A one-dimensional cluster A₂B₂C with contact forces

The real line holds two bosons A of mass 1, two bosons B of mass 1 and one particle C of mass 2. H = Σpᵢ²/2mᵢ + Σgᵢⱼδ(xᵢ − xⱼ) over ten pairs (ħ = 1), where g(AA) = 0, g(AB) = −1, g(AC) = −1, g(BB) = 2 and g(BC) = −2. Is A₂B₂C stable, and where is the bottom E of its spectrum?

Decimal bounds, including those on the margin of stability, are rounded outwards (lower ones down, upper ones up). Percentages come from the printed bounds.

A pair of reduced mass μ has the cusp exp(−κ|x|), with κ = −μg: κ(AA) = 0 × 1/2 = 0, κ(AB) = 1 × 1/2 = 1/2, κ(AC) = 1 × 2/3 = 2/3, κ(BB) = −2 × 1/2 = −1 and κ(BC) = 2 × 2/3 = 4/3. So AB is bound at −½ × 1/2 × 1 = −1/4, AC is bound at −½ × 2/3 × 1 = −1/3 and BC is bound at −½ × 4/3 × 2 = −4/3.

Hall–Post: the internal kinetic energy is the sum of the pairs' relative ones with weights (mᵢ + mⱼ)/6, and each weight divides that pair's energy. Dropping the BB repulsion leaves E ≥ −4 × (1/4)/(1/3) − 2 × (1/3)/(1/2) − 2 × (4/3)/(1/2) = −29/3 ≥ −9.6667.

Barta: E is at least the least Hψ/ψ of any positive ψ. The product ψ of the ten cusps cancels every δ, and decays in each gap at the rate a = Σκ of the pairs spanning it. With vᵢ = −∂ᵢ ln ψ/mᵢ, the 16 orderings up to reflection have
ordering | a | v | Hψ/ψ = −Σ½mv² | probability, rounded to sum to 1
AABBC | 5/3, 10/3, 8/3, 4 | −5/3, −5/3, 2/3, −4/3, 2 | −71/9 | 0.0228
AABCB | 5/3, 10/3, 8/3, 4/3 | −5/3, −5/3, 2/3, 2/3, 4/3 | −13/3 | 0.0683
AACBB | 5/3, 10/3, 14/3, 4/3 | −5/3, −5/3, −2/3, 10/3, 4/3 | −29/3 | 0.0390
ABABC | 5/3, 2, 8/3, 4 | −5/3, −1/3, −2/3, −4/3, 2 | −59/9 | 0.0379
ABACB | 5/3, 2, 8/3, 4/3 | −5/3, −1/3, −2/3, 2/3, 4/3 | −3 | 0.1138
ABBAC | 5/3, 2, 13/3, 4 | −5/3, −1/3, −7/3, 1/3, 2 | −74/9 | 0.0234
ABBCA | 5/3, 2, 13/3, 5/3 | −5/3, −1/3, −7/3, 4/3, 5/3 | −22/3 | 0.0560
ABCAB | 5/3, 2, 2, 4/3 | −5/3, −1/3, 0, 2/3, 4/3 | −23/9 | 0.1518
ABCBA | 5/3, 2, 2, 5/3 | −5/3, −1/3, 0, 1/3, 5/3 | −26/9 | 0.0607
ACABB | 5/3, 13/3, 14/3, 4/3 | −5/3, −4/3, −1/3, 10/3, 4/3 | −29/3 | 0.0300
ACBAB | 5/3, 13/3, 2, 4/3 | −5/3, −4/3, 7/3, 2/3, 4/3 | −7 | 0.0700
BAABC | 4/3, 2, 8/3, 4 | −4/3, −2/3, −2/3, −4/3, 2 | −56/9 | 0.0474
BAACB | 4/3, 2, 8/3, 4/3 | −4/3, −2/3, −2/3, 2/3, 4/3 | −8/3 | 0.1423
BABAC | 4/3, 2, 13/3, 4 | −4/3, −2/3, −7/3, 1/3, 2 | −71/9 | 0.0292
BACAB | 4/3, 2, 2, 4/3 | −4/3, −2/3, 0, 2/3, 4/3 | −20/9 | 0.0949
BBAAC | 4/3, 14/3, 13/3, 4 | −4/3, −10/3, 1/3, 1/3, 2 | −95/9 | 0.0125
The least value, in BBAAC, proves E ≥ −95/9 ≥ −10.5556. The probabilities go as 1/Πa, halved for ABCBA and BACAB with no separate mirror image, and averaging with their unrounded values gives E ≤ −22244/4797 ≤ −4.6370.

The v need not be a gradient. Squaring ∂ᵢ + mᵢvᵢ proves E ≥ −max Σ½mv² whenever the separation speeds of two neighbours, before and after their exchange, add up to at least −2g: 0 for AA, 2 for AB, 2 for AC, −4 for BB and 4 for BC. The optimum rounds to this, with v reversed and negated in mirror images.
ordering | v | Σ½mv²
AABBC | −1.27, −1.27, 0.68, −1.32, 1.6 | 5.2753
AABCB | −1.65, −1.65, −0.27, 0.83, 1.91 | 5.2719
AACBB | −1.28, −1.28, −0.31, 2.59, 0.59 | 5.2626
ABABC | −1.69, −0.63, −0.58, −0.72, 1.8 | 5.2939
ABACB | −1.86, −1.13, −0.51, 0.68, 2.16 | 5.2935
ABBAC | −1.4, 0.05, −1.95, 0.19, 1.54 | 5.27215
ABBCA | −1.48, 0, −2, 0.95, 1.6 | 5.2777
ABCAB | −1.96, −1.34, 0.17, 0.98, 1.98 | 5.2879
ABCBA | −2.05, −1.05, 0, 1.05, 2.05 | 5.305
ACABB | −1.46, −0.89, 0.14, 2.56, 0.56 | 5.3013
ACBAB | −1.72, −1.08, 1.41, 0.99, 1.51 | 5.26975
BAABC | −1.68, −0.74, −0.74, −0.45, 1.79 | 5.26415
BAACB | −1.96, −0.69, −0.69, 0.53, 2.29 | 5.29985
BABAC | −1.44, −0.89, −1.38, 0.33, 1.69 | 5.2956
BACAB | −2.16, −0.78, 0, 0.78, 2.16 | 5.274
BBAAC | −0.47, −2.47, 0.02, 0.02, 1.45 | 5.2638
In ABCAB, for instance, AB has 0.62 + 1.38 = 2 with BACAB, BC has 1.51 + 2.49 = 4 with ACBAB, CA has 0.81 + 1.19 = 2 with ABACB and AB has 1 + 1 = 2 with ABCBA. Hence E ≥ −5.305.

For an upper bound, let the rate in a gap depend freely on the two groups that it separates: a = 1.7 for A–AB₂C, 1.7 for B–A₂BC, 3.7 for C–A₂B₂, 3.2 for A₂–B₂C, 2.5 for AB–ABC, 4.1 for AC–AB₂, 4.2 for B₂–A₂C and 3 for BC–A₂B.
ordering | probability | v | Σ½mv² | contacts Σga
AABBC | 0.0367 | −1.7, −1.5, 0.2, −0.7, 1.85 | 6.258 | −3.2 + 6 − 7.4 = −4.6
AABCB | 0.0798 | −1.7, −1.5, 0.2, 0.65, 1.7 | 4.458 | −3.2 − 6 − 3.4 = −12.6
AACBB | 0.0570 | −1.7, −1.5, −0.5, 2.5, 1.7 | 7.390 | −3.2 − 8.4 + 3.4 = −8.2
ABABC | 0.0469 | −1.7, −0.8, −0.5, −0.7, 1.85 | 5.558 | −1.7 − 2.5 − 3 − 7.4 = −14.6
ABACB | 0.1022 | −1.7, −0.8, −0.5, 0.65, 1.7 | 3.758 | −1.7 − 2.5 − 3 − 3.4 = −10.6
ABBAC | 0.0343 | −1.7, −0.8, −1.6, 0.4, 1.85 | 6.548 | −1.7 + 5 − 4.1 − 3.7 = −4.5
ABBCA | 0.0748 | −1.7, −0.8, −1.6, 1.2, 1.7 | 5.930 | −1.7 + 5 − 8.2 − 1.7 = −6.6
ABCAB | 0.1226 | −1.7, −0.8, 0, 0.8, 1.7 | 3.530 | −1.7 − 5 − 2.5 − 1.7 = −10.9
ABCBA | 0.0613 | −1.7, −0.8, 0, 0.8, 1.7 | 3.530 | −1.7 − 5 − 5 − 1.7 = −13.4
ACABB | 0.0445 | −1.7, −1.2, −0.1, 2.5, 1.7 | 7.460 | −1.7 − 4.1 − 4.2 + 3.4 = −6.6
ACBAB | 0.0748 | −1.7, −1.2, 1.6, 0.8, 1.7 | 5.930 | −1.7 − 8.2 − 2.5 − 1.7 = −14.1
BAABC | 0.0469 | −1.7, −0.8, −0.5, −0.7, 1.85 | 5.558 | −1.7 − 3 − 7.4 = −12.1
BAACB | 0.1022 | −1.7, −0.8, −0.5, 0.65, 1.7 | 3.758 | −1.7 − 3 − 3.4 = −8.1
BABAC | 0.0343 | −1.7, −0.8, −1.6, 0.4, 1.85 | 6.548 | −1.7 − 2.5 − 4.1 − 3.7 = −12
BACAB | 0.0613 | −1.7, −0.8, 0, 0.8, 1.7 | 3.530 | −1.7 − 2.5 − 2.5 − 1.7 = −8.4
BBAAC | 0.0204 | −1.7, −2.5, 0.1, 0.4, 1.85 | 8.078 | 3.4 − 4.2 − 3.7 = −4.5
The unrounded entries give E ≤ −4.9827, and sums of 3, 8 and 24 such functions, with identical particles told apart and then symmetrized, give −5.0401, −5.0803 and −5.0932 (2.6 s).

Against E ≤ −5.0932, relative gaps are 90% for Hall–Post, 107% for Barta and 3.7% for the unrounded v, whose bound is −5.2821 (40 ms). Dropping the BB repulsion lowers that to −6.608. Uncertified, the optimum's multipliers (and the trial state) give probability 0.097 (0.116) to ABCAB, 0.082 (0.095) to ABACB and 0.078 (0.088) to BAACB, the trial state's three likeliest orderings, while ⟨δ⟩ is 0.71 (0.74) for AA, 0.88 (0.89) for AB, 1.13 (1.13) for AC, 0.37 (0.53) for BB and 1.38 (1.35) for BC.

The same bound on the fragments gives thresholds of at least −3.5965 for A + AB₂C, at least −3.4600 for B + A₂BC, at least −2.6205 for AB + ABC, at least −2.1436 for A₂ + B₂C, at least −1.8693 for BC + A₂B, at least −0.9670 for C + A₂B₂, at least −0.7779 for AC + AB₂ and at least −0.6863 for B₂ + A₂C. So A₂B₂C is stable, by at least 1.4967, or about 29% of |E|.